Moment bounds for ions of spin 1/2 and 1 joined by a ligand at 100°

The cluster has five orbitals and seven electrons, with model parameters in eV:
- ion A: orbital d₁ at ε = −4; U = 6
- ligand L: orbitals x and y at ε = −6; U = 4, J = 1.2
- ion B: orbitals d₁ and d₂ at ε = −8; U = 6, J = 1
Each atom has Σ εᵢnᵢ + U Σ nᵢ↑nᵢ↓, plus Kanamori's (U − 5J/2)nᵢnⱼ − 2J Sᵢ·Sⱼ + J(c†ᵢ↑c†ᵢ↓cⱼ↓cⱼ↑ + h.c.) for each pair of its orbitals. The hopping −t Σσ (c†ᵢσ cⱼσ + h.c.) has t = 0.92 for A(d₁)–L(x); t = −0.92 for B(d₁)–L(x); t = 0.77 for A(d₁)–L(y) and B(d₁)–L(y).

E(S) is this finite model's lowest energy with total spin S, measured from −29 eV, the rounded minimum without hopping. Do high-degree operators on single atoms or bilinears between atoms give the better lower bound?

Bounds are rounded outwards (lower ones down, upper ones up). Gaps and percentages come from the printed numbers, and those marked ≤ are rounded up.

Writing n(s) for n electrons with spin s, the interacting atoms have these lowest energies at and near their fillings:
- A: 0(0) at 0; 1(1/2) at −4; 2(0) at −2
- L: 2(0) at −9.2; 2(1) at −11.6; 3(1/2) at −12; 4(0) at −12
- B: 1(1/2) at −8; 2(0) at −11; 2(1) at −13; 3(1/2) at −11

Without hopping, a lowest state has 1(1/2) on A, 4(0) on L and 2(1) on B, at −4 − 12 − 13. With it, numerical eigenvectors give E(1/2) ≤ −1.08204 and E(3/2) ≤ −1.10773. For certified lower bounds we minimize ⟨H⟩ over symmetric moments that make ⟨X†Y⟩ positive semidefinite for X and Y in one list for the whole cluster, in a state annihilated by Σnᵢ − 7, by the total Sᶻ − S and S⁺, and by operators that lead to an impossible sector. The list always has 1, c, c† and the bilinears within each atom.

One route adds the bilinears between atoms, which gives the D, Q and G conditions. The other makes each interacting atom's density matrix positive, and adds the spin-½ parts of its cubic operators c†cc and quintic ones c†c†ccc, with adjoints, in which just one orbital, a hopping one, appears an odd number of times. For example, with L's orbitals numbered in order, the commutator of c₁↑ with that atom's energy is −6c₁↑ + 4n₁↓c₁↑ + 0.4n₂↑c₁↑ + 1.6n₂↓c₁↑ − 1.2S⁻₂c₁↓ + 1.2c†₁↓c₂↓c₂↑. Spin dressing adds Sᶻc↑ + S⁻c↓, with an ion's spin and another atom's hopping electron.

constraints | moments for each S | seconds | E(1/2) ≥ | E(3/2) ≥ | gap/|E(1/2)|
atomic density matrices | 127, 127 | 0.2 | −1.552 | −1.1195 | 43%
those + cubic | 277, 277 | 0.5 | −1.258 | −1.10774 | 16%
those + cubic + quintic | 549, 549 | 2.3 | −1.228 | −1.10774 | 13%
DQG | 273, 273 | 0.5 | −1.08206 | −1.10774 | ≤0.01%
DQG + atomic density matrices | 285, 285 | 1.2 | −1.08206 | −1.10774 | ≤0.01%
both routes | 645, 645 | 3.6 | −1.08206 | −1.10774 | ≤0.01%
both + spin dressing | 847, 847 | 6.5 | −1.08206 | −1.10774 | ≤0.01%

For the doublet, which hopping takes down to −1.08 eV, DQG ends within 0.02 meV, while the atomic route leaves 145.96 meV. The trial states put the doublet 25.69 meV above the quartet, and the table proves at least 25.67 meV. These are some uncertified optimal moments for S = 1/2, each rounded on its own, where a hop is Σσ (c†c + h.c.).

mean of | first row | with cubic | DQG | last row | trial state, symmetrized
electrons in A(d₁) | 1.000 | 1.087 | 1.159 | 1.159 | 1.159
electrons in L(x) | 1.476 | 1.729 | 1.805 | 1.805 | 1.805
electrons in L(y) | 1.845 | 1.809 | 1.876 | 1.876 | 1.876
electrons in B(d₁) | 1.000 | 1.108 | 1.160 | 1.159 | 1.159
electrons in B(d₂) | 1.680 | 1.267 | 1.000 | 1.000 | 1.000
spin squared on A | 0.750 | 0.684 | 0.630 | 0.630 | 0.630
spin squared on B | 1.150 | 1.529 | 1.800 | 1.800 | 1.800
hop A(d₁)–L(x) | 1.244 | 0.734 | 0.586 | 0.585 | 0.585
hop A(d₁)–L(y) | 0.404 | 0.590 | 0.440 | 0.440 | 0.440
hop L(x)–B(d₁) | −1.244 | −0.694 | −0.585 | −0.585 | −0.585
hop L(y)–B(d₁) | 0.404 | 0.556 | 0.439 | 0.439 | 0.439
spin product of A and B | −0.437 | −0.590 | −0.772 | −0.772 | −0.772

Scaling every hopping changes the comparison as follows, leaving out S = 3/2 (within 1 meV throughout).

S | factor | E(S) ≤ | with cubic | gap | DQG | gap
1/2 | 0.25 | −0.087462 | −0.0891 | 1.9% | −0.087463 | ≤0.01%
1/2 | 0.5 | −0.32585 | −0.3474 | 6.6% | −0.32586 | ≤0.01%
1/2 | 2 | −3.0774 | −3.760 | 22% | −3.0786 | 0.039%
1/2 | 4 | −9.63191 | −9.901 | 2.8% | −9.63196 | ≤0.01%